The vertical singlet–triplet gap of indene, by partitioning

Indene, C₉H₈, has the SMILES C1=Cc2ccccc2C1, whose order numbers its heavy atoms. Its heavy atoms are held planar, with these (x, y, z) in Å and their images under x → −x: C1 (0, 0.15, 2.40), C2 (0, 1.22, 1.58), C3 (0, 0.78, 0.18), C4 (0, 1.49, −1.02), C5 (0, 0.79, −2.23), C6 (0, −0.61, −2.23), C7 (0, −1.33, −1.03), C8 (0, −0.64, 0.17), C9 (0, −1.13, 1.60), H on C9 (0.88, −1.75, 1.82). The other hydrogens lie on the outer bisectors, with C–H = 1.09 Å. π means odd in x. Ĥ is the Coulomb Hamiltonian of 8 of its 10 valence π electrons (54 electrons in all are frozen) in 8 orbitals: π₂² π₃² π₄² π₅² of Hartree–Fock (RHF) in 6-31G, and the lowest 4 of the 5 virtual π combinations closest to the STO-3G space. Its rounded integrals define a finite-basis problem, not the continuum one. Energies are in mEh, with totals counted from E(RHF) = −345.336 Eh. The Fock levels are π₂ −490, π₃ −398 (33% on C2), π₄ −326 (25% each on C5 and C7), π₅ −290 (24% on C1), π₆ 195 (25% on C1), π₇ 238, π₈ 321 (32% on C2) and π₉ 475 (22% on C3). Percentages are uncertified weights of orbitals on atoms and, below, of vectors in excitations i → a of the RHF determinant (only the largest are listed). The active orbitals are then relaxed to minimize the mean energy of the two states below (CASSCF), and keep their names.

Bound G = E(triplet) − E(singlet) between the lowest states of each spin in these orbitals (labels in Cs), from growing sets of perturbatively selected configurations. Bounds are rounded outwards. Widths are taken from the printed bounds; other table entries, intermediate steps and diagnostics use unrounded values.

As an exception, the bounds on G come from the printed bounds on the two energies. The Ritz bound U is rounded up.

Each set starts from the heaviest configuration in its spin's lowest state, as found by an untimed diagonalization. The kept configurations give a Ritz bound U, with residual r. Replacing Ĥ's block among the others by anything smaller gives a lower bound, as a small Schur complement. Two choices are a flat floor q, and a scaled diagonal U + κ(D − U), with D each configuration's mean energy. The best q and κ are found from that whole block, and proved by Cholesky factorizations. For small r, the scaled bound is usually about U − e₂/κ, where e₂ = Σr²/(D − U) is the second-order correction.

The singlet (1764 ¹A′ states) starts from RHF's occupations. Its largest second-order terms are 10.3 (π₄² → π₇²), 9.42 (π₃ π₅ → π₆ π₈) and 9.23 (π₄ π₅ → π₆ π₇). With a residual norm of 251.07 and q = 86, the flat bound is 44.00 − √(42.00² + 251.07²) ≈ −210.6.
kept | ms | U | ‖r‖ | q | flat bound | e₂ | κ | scaled bound | state that limits κ
1 | 1900 | 2.1 | 251 | 86 | −210.6 | 85.6 | 0.17 | −192.0 | 29% π₄ → π₆
7 | 2400 | −36.0 | 220 | 87 | −216.1 | 51.6 | 0.23 | −181.1 | 27% π₄ → π₆
28 | 1500 | −70.1 | 155 | 87 | −183.0 | 20.6 | 0.27 | −140.4 | 26% π₄ → π₆
107 | 1400 | −88.6 | 87.4 | 104 | −141.8 | 5.34 | 0.32 | −108.4 | 25% π₄ → π₆
312 | 1900 | −93.4 | 48.8 | 305 | −101.3 | 1.44 | 0.47 | −97.0 | 9.0% π₄² → π₆ π₇
794 | 2800 | −94.95 | 19.0 | 370 | −95.89 | 0.195 | 0.56 | −95.33 | 4.2% π₃ π₄² → π₇ π₈²
With 312 kept, the scaled bound is 1.8 under the uncertified −95.173, and the flat one 6.1. Plain U − e₂ is no bound: with 1 kept it gives −83.5, above that −95.173.

The triplet (2352 ³A′ states) starts from π₅ → π₆. Left outside is a state that is 56% π₄ → π₇, too low for a useful κ. With a residual norm of 247.79 and q = 72, the flat bound is 114.76 − √(42.76² + 247.79²) ≈ −136.7.
kept | ms | U | ‖r‖ | q | flat bound | e₂ | κ | scaled bound | state that limits κ
1 | 2100 | 157.6 | 248 | 72 | −136.7 | – | – | – | 56% π₄ → π₇
9 | 2300 | 109.7 | 228 | 89 | −140.2 | – | – | – | 36% π₄ → π₆
35 | 4600 | 71.3 | 178 | 90 | −120.3 | 33.1 | 0.06 | −97.1 | 35% π₄ → π₆
132 | 3400 | 46.6 | 124 | 257 | −31.2 | 13.3 | 0.32 | −1.9 | 14% π₅² → π₆ π₇
401 | 4400 | 33.9 | 71.5 | 342 | 9.4 | 3.66 | 0.43 | 23.5 | 6.3% π₄² → π₇ π₈
1059 | 7600 | 29.9 | 30.9 | 511 | 27.4 | 0.579 | 0.54 | 28.6 | 7.8% π₂ π₄ → π₇²
With 401 kept, the scaled bound is 5.6 under the uncertified 29.137, and the flat one 20. Plain U − e₂ is no bound: with 35 kept it gives 38.2, above that 29.137. Ignoring the signs outside the kept 401, as Gershgorin's discs do, would cut κ from 0.43 to −1.27.

Row by row, with the better lower bound, G lies in [−138.8, 349.6], [−104.2, 290.8], [−27.0, 211.7], [86.7, 155.0], [116.9, 130.9] and [123.55, 125.23]. The last is [3.361, 3.408] eV, with a width of 1.4% of the uncertified |G| = 124.3 mEh. In this space the singlet is lower, as row 4 is the first to show.